Temple and Schur bounds for Ni₄ as a square with coupled diagonals

All 4 sites are Ni²⁺ (s = 1). H = Σ J Sᵢ·Sⱼ over 6 bonds (model values, cm⁻¹):
J = 25 on 1–4
J = 20 on 1–2, 2–3, 3–4
J = 4 on 1–3, 2–4
Bound E(S), the lowest energy of total spin S, and find the ground state's spin.

Bounds are rounded outwards (lower ones down, upper ones up), and the squared elements w and the terms of Schur's sum are rounded up. Errors and differences come from the printed numbers.

With S(…) summing spins, H is H₀ = 4 S₁·S₃ + 4 S₂·S₄ + 20 S(1,3)·S(2,4) plus V = 5 S₁·S₄. If S(1,3) and S(2,4) have spins a and b, H₀ has Kambe's levels ε = −8 a(a+1) − 8 b(b+1) + 10 S(S+1) − 16. Also 5 S₁·S₄ ≥ −5×1×(1 + 1) = −10.

By Weyl, a sector's nth level is at least its nth ε − 10; ρ is this bound for n = 2. Its first Kambe state has ⟨H⟩ = η ≥ E, where each bond of V adds J × projection factors × the dot product of the groups it joins. V's squared elements w to other states follow from 6j symbols, and only nonzero ones are listed. Temple gives E ≥ η − Σw/(ρ − η) if η < ρ. The Schur complement gives E ≥ L if L < ρ and Σ w/(ε − 10 − L) ≤ η − L.

S = 0, 3 multiplets: (a, b) = (2, 2) at ε = −112, (1, 1) at −48, (0, 0) at −16.
  η = −112 + 5×(1/2)×(1/2)×(−6) = −119.5, and ρ = −58.
  To (1, 1) at −48: w = 5²×5/12 < 10.42
  Temple: E ≥ −119.5 − 10.42/61.5 ≥ −119.670.
  Schur: L = −119.669 works, as 10.42/61.669 ≤ 0.169 ≤ 0.169.

S = 1, 6 multiplets: (a, b) = (2, 2) at ε = −92, (1, 2) at −60, (2, 1) at −60, (1, 1) at −28, …
  η = −92 + 5×(1/2)×(1/2)×(−5) = −98.25, and ρ = −70.
  To (1, 2) at −60: w = 5²×3/16 = 4.6875
  To (2, 1) at −60: w = 5²×3/16 = 4.6875
  To (1, 1) at −28: w = 5²×5/16 = 7.8125
  Temple: E ≥ −98.25 − 17.1875/28.25 ≥ −98.859.
  Schur: L = −98.706 works, as 4.6875/28.706 + 4.6875/28.706 + 7.8125/60.706 ≤ 0.1633 + 0.1633 + 0.1287 = 0.4553 ≤ 0.456.

Diagonalization certifies −119.651340 ≤ E(0) ≤ −119.651339. Errors from that upper end, relative to η − E ≈ −119.5 + 119.651339 = 0.151339, with Schur and Ritz keeping the lowest Kambe states exactly:
  Weyl: ≥ −122 (1552%)
  Temple: ≥ −119.670 (12%)
  1 state: ≥ −119.669 (12%), ≤ −119.5 (100%)
  2 states: ≥ −119.651415 (0.050%), ≤ −119.65063 (0.47%)
Second-order perturbation theory, −119.5 − 10.42/64 ≈ −119.663, is too low by 7.7% of η − E.

For other spins Weyl gives E(2) ≥ −62 from (2, 2), E(3) ≥ −2 from (2, 2), E(4) ≥ 78 from (2, 2). So S = 0 is lowest, by between −98.706 + 119.651339 = 20.945339 and −98.25 + 119.65134 = 21.40134 cm⁻¹.